A stack of three layers of electrons

Fermions with the Coulomb interaction fill parallel planes, each with density 1/(πr_s²) and a neutralizing background in that plane, with no tunnelling. In Hartree units, we bound the ground-state energy per particle, ε, for d = 1, 3 and 5.

Layer | Height z | Charge | r_s | Flavours | Principal masses
1 | 0 | −1 | 1.5 | 2 | 0.5, 2.5
2 | d | −1 | 3 | 2 | 0.5, 2.5
3 | 2d | −1 | 1.5 | 1 | 0.5

Bounds on ε are rounded outwards (lower ones down, upper ones up). Gaps and the trial's gain come from the printed numbers.

A layer with ν flavours has kinetic energy at least t = 1/(ν m r_s²), and its Fermi sea has the exchange energy −8/(3π√ν r_s), with m the masses' geometric mean and exchange reduced by the ellipse. From above, each layer is independently a sea, a polarized sea or a crystal (a polarized determinant of Gaussians on a triangular lattice). Let x be its share of the particles.

Layer | Share x | t | Exchange | Best state | Kinetic | Potential
1 | 4/9 | 0.1988 | −0.385 | sea | 0.1988 | −0.3845
2 | 1/9 | 0.0497 | −0.192 | polarized | 0.0994 | −0.2719
3 | 4/9 | 0.8889 | −0.566 | sea | 0.8889 | −0.5659
So Σxt = 0.4889 and ε ≤ 0.042.

From below (Onsager, Lieb–Narnhofer), smear each charge of layer i, and its background, over a ball of radius Rᵢ, and let zᵢⱼ be the layers' distances. By Newton's theorem that can only lower repulsion. The smeared energy is positive, once the self-energies 3x/(5R) are added. A sheet's potential is −2πn|z|, so unsmearing the backgrounds costs xᵢ⟨|zᵢⱼ + h − h′| − zᵢⱼ⟩/r_s,j² for each ordered pair of layers, h and h′ being heights in their balls. Within a layer that's 18xR/(35r_s²). For hollow shells 3/5 and 18/35 become 1/2 and 2/3.

d = 1 | 1 | 2 | 3
R | 1.47 | 1.4 | 1.47
R/r_s | 0.98 | 0.47 | 0.98
self-energy | 0.1814 | 0.0476 | 0.1814
own background | 0.1493 | 0.0089 | 0.1493
The overlap 1–2 (1.47 + 1.4 > 1) costs 0.0121, 2–3 (1.4 + 1.47 > 1) costs 0.0121 and 1–3 (1.47 + 1.47 > 2) costs 0.0019. So ε ≥ 0.4889 − 0.4104 − 0.3075 − 0.0261, which certifies −0.256.

d = 3 | 1 | 2 | 3
R | 1.61 | 2.65 | 1.61
R/r_s | 1.1 | 0.88 | 1.1
self-energy | 0.1656 | 0.0252 | 0.1656
own background | 0.1636 | 0.0168 | 0.1636
The overlap 1–2 (1.61 + 2.65 > 3) costs 0.0005 and 2–3 (2.65 + 1.61 > 3) costs 0.0005. So ε ≥ 0.4889 − 0.3564 − 0.3440 − 0.0010, which certifies −0.213.

d = 5 | 1 | 2 | 3
R | 1.62 | 3.24 | 1.62
R/r_s | 1.1 | 1.1 | 1.1
self-energy | 0.1646 | 0.0206 | 0.1646
own background | 0.1646 | 0.0206 | 0.1646
No two layers' balls overlap. So ε ≥ 0.4889 − 0.3498 − 0.3498, which certifies −0.211.

ε ≥ | d = 1 | d = 3 | d = 5
equal shells | −0.287 (R = 1.17) | −0.249 (R = 1.36) | −0.249 (R = 1.36)
unequal shells | −0.286 | −0.240 | −0.239
unequal balls | −0.256 | −0.213 | −0.211
best gap/0.447, the trial's gain over Σxt | 67% | 57% | 57%